17 strictly correlated dipoles in an exponential dot with a Gaussian core

In the continuous plane, 17 dipoles have a density ρ that is the sum of a part ∝ exp(−r²), holding 1, and a part ∝ exp(−0.4r), holding 16. Pairs at distance d repel with w = 1/d³. V is the least mean repulsion of any plan, a joint distribution of the 17 positions with density ρ.

Bounds on V are rounded outwards (lower ones down, upper ones up), and percentages come from the printed numbers unless stated otherwise.

A first bound uses only ∫r²ρ = 1·1 + 16·37.5 = 601. As Σ_{i<j} d² = 17Σ|r_i|² − |Σr_i|², the mean d² of the 136 pairs is at most (1/8)·601 = 75.125, and since w is falling and convex in d², V is at least 136 times w at that d²: V ≥ 0.20.

Upper bounds. The mean number N(r) within r is 1, 2, … at r = 0.741, 1.16, 1.56, 1.98, 2.40, 2.83, 3.26, 3.72, 4.20, 4.72, 5.30, 5.95, 6.73, 7.70, 9.02, 11.2. Cut ρ into 1700 thin annuli of equal weight, deal them into 100 equally likely configurations, optimize each one's angles and rotate it at random. Placing dipoles at N(r) = t, 1 + t, 2 + t, … for 0 < t < 1 gives V ≤ 2.9656, the zigzag t, 2 − t, 2 + t, 4 − t, 4 + t, … gives 2.8100, and annealing the deal gives 2.7732 (8 s).

Lower bounds. Suppose w ≥ g = u(r) + u(r′) + Σ_{l≤L} K_l(r, r′) cos lθ at all radii and mutual angles θ, where each kernel K_l is positive semidefinite. Summed over all pairs and self-pairs, its term is a sum of squared multipole moments, which average at least those of ρ (zero for l > 0). So V ≥ 16∫ρu + ½∬ρρK₀ − ½Σ∫ρK_l(r, r). A semidefinite program finds g in 20 radial splines, and interval arithmetic checks it everywhere, lowering it slightly where needed. Gaps to the best plan are relative to its repulsion:
L | unknowns | V ≥ | gap | time | g at r = r′ = 4
0 | 210 | 1.2671 | 54% | 4 s | 0.00195
1 | 420 | 2.1591 | 22% | 10 s | 0.00545 + 0.00661 cos θ
2 | 630 | 2.5344 | 8.6% | 11 s | 0.01015 + 0.01431 cos θ + 0.00611 cos 2θ
3 | 840 | 2.6962 | 2.8% | 14 s | 0.01501 + 0.02213 cos θ + 0.01213 cos 2θ + 0.00438 cos 3θ
4 | 1050 | 2.7454 | 1.0% | 16 s | 0.01949 + 0.02963 cos θ + 0.01818 cos 2θ + 0.00872 cos 3θ + 0.00262 cos 4θ
6 | 1470 | 2.7599 | 0.48% | 30 s | 0.02315 + 0.03577 cos θ + 0.02299 cos 2θ + 0.01255 cos 3θ + 0.00555 cos 4θ + 0.00179 cos 5θ + 0.00028 cos 6θ
8 | 1890 | 2.7610 | 0.44% | 50 s | 0.02322 + 0.03592 cos θ + 0.02317 cos 2θ + 0.01266 cos 3θ + 0.00563 cos 4θ + 0.00182 cos 5θ + 0.00031 cos 6θ + 0.00004 cos 7θ + 0.00003 cos 8θ
12 | 2730 | 2.7614 | 0.43% | 100 s | 0.02335 + 0.03608 cos θ + 0.02311 cos 2θ + 0.01267 cos 3θ + 0.00567 cos 4θ + 0.00195 cos 5θ + 0.00035 cos 6θ + 0.00002 cos 7θ + 0.00005 cos 8θ + 0.00014 cos 9θ + 0.00010 cos 10θ + 0.00005 cos 11θ + 0.00001 cos 12θ

So 2.7614 ≤ V ≤ 2.7732. What follows is uncertified. In the best plan, multipole fluctuations account for 4% of the unrounded gap (l = 0), 7% (l = 1), 5% (l = 2), 5% (l = 3), 2% (l = 4), 2% (l = 5), 2% (l = 6) and 2% (l = 9). The rest is any other l, w − g on the plan's pairs, and discretization.

The bound's derivative approximates the Kantorovich potential v = δV/δρ; a trap −v would balance the repulsion. The last three columns are averages over the best plan, for a dipole at r and for the count within r:
r | N(r) | ρ | v − v(16) | outward force | distance to nearest neighbour | count's variance
0.31 | 0.20 | 0.65 | 2.06 | 0.61 | 1.5 | 0.2
0.55 | 0.60 | 0.56 | 1.87 | 0.91 | 1.4 | 0.2
1.3 | 2.36 | 0.30 | 1.16 | 0.83 | 1.5 | 0.5
2 | 4.04 | 0.19 | 0.711 | 0.48 | 1.8 | 0.6
2.8 | 5.93 | 0.13 | 0.428 | 0.25 | 2.3 | 0.1
3.5 | 7.53 | 0.10 | 0.288 | 0.16 | 2.5 | 0.9
4.4 | 9.40 | 0.070 | 0.180 | 0.095 | 2.9 | 0.4
5.4 | 11.17 | 0.047 | 0.110 | 0.053 | 3.5 | 1.0
6.6 | 12.84 | 0.029 | 0.0629 | 0.027 | 4.2 | 0.5
8.5 | 14.65 | 0.014 | 0.0280 | 0.011 | 5.4 | 0.7
13 | 16.45 | 0.0022 | 0.00420 | 0.0021 | 8.4 | 0.4
16 | 16.80 | 0.00068 | 0 | 0.00088 | 11 | 0.2

How closely the rounded series for g follow w at r = r′ = 4:
θ | w | L = 1 | L = 2 | L = 4 | L = 12
15° | 0.87829 | 0.01183 | 0.02926 | 0.07133 | 0.09024
30° | 0.11265 | 0.01117 | 0.02560 | 0.05293 | 0.06134
45° | 0.03485 | 0.01012 | 0.02027 | 0.03166 | 0.03297
60° | 0.01563 | 0.00876 | 0.01425 | 0.01519 | 0.01549
75° | 0.00866 | 0.00716 | 0.00856 | 0.00656 | 0.00855
90° | 0.00552 | 0.00545 | 0.00404 | 0.00393 | 0.00552
105° | 0.00391 | 0.00374 | 0.00115 | 0.00355 | 0.00389
120° | 0.00301 | 0.00215 | −0.00006 | 0.00300 | 0.00301
150° | 0.00217 | −0.00027 | 0.00081 | 0.00161 | 0.00217
180° | 0.00195 | −0.00116 | 0.00195 | 0.00194 | 0.00173

Each program's dual is a relaxed pair distribution. In any plan 17 + 2⟨Σ_{i<j} cos lθ⟩ is a mean square, but these distributions need to keep it nonnegative only for l ≤ L:
l | L = 1 | L = 2 | L = 4 | L = 12 | plan
1 | 0.7 | 0.2 | 0.3 | 0.5 | 0.5
2 | −242 | 2.5 | 0.6 | 0.7 | 1.1
3 | 61 | −210 | 4 | 2.8 | 4
4 | 256 | 83 | 2.3 | 5 | 1.3
5 | −52 | 23 | −106 | 10 | 16
6 | −190 | 195 | 109 | 12 | 8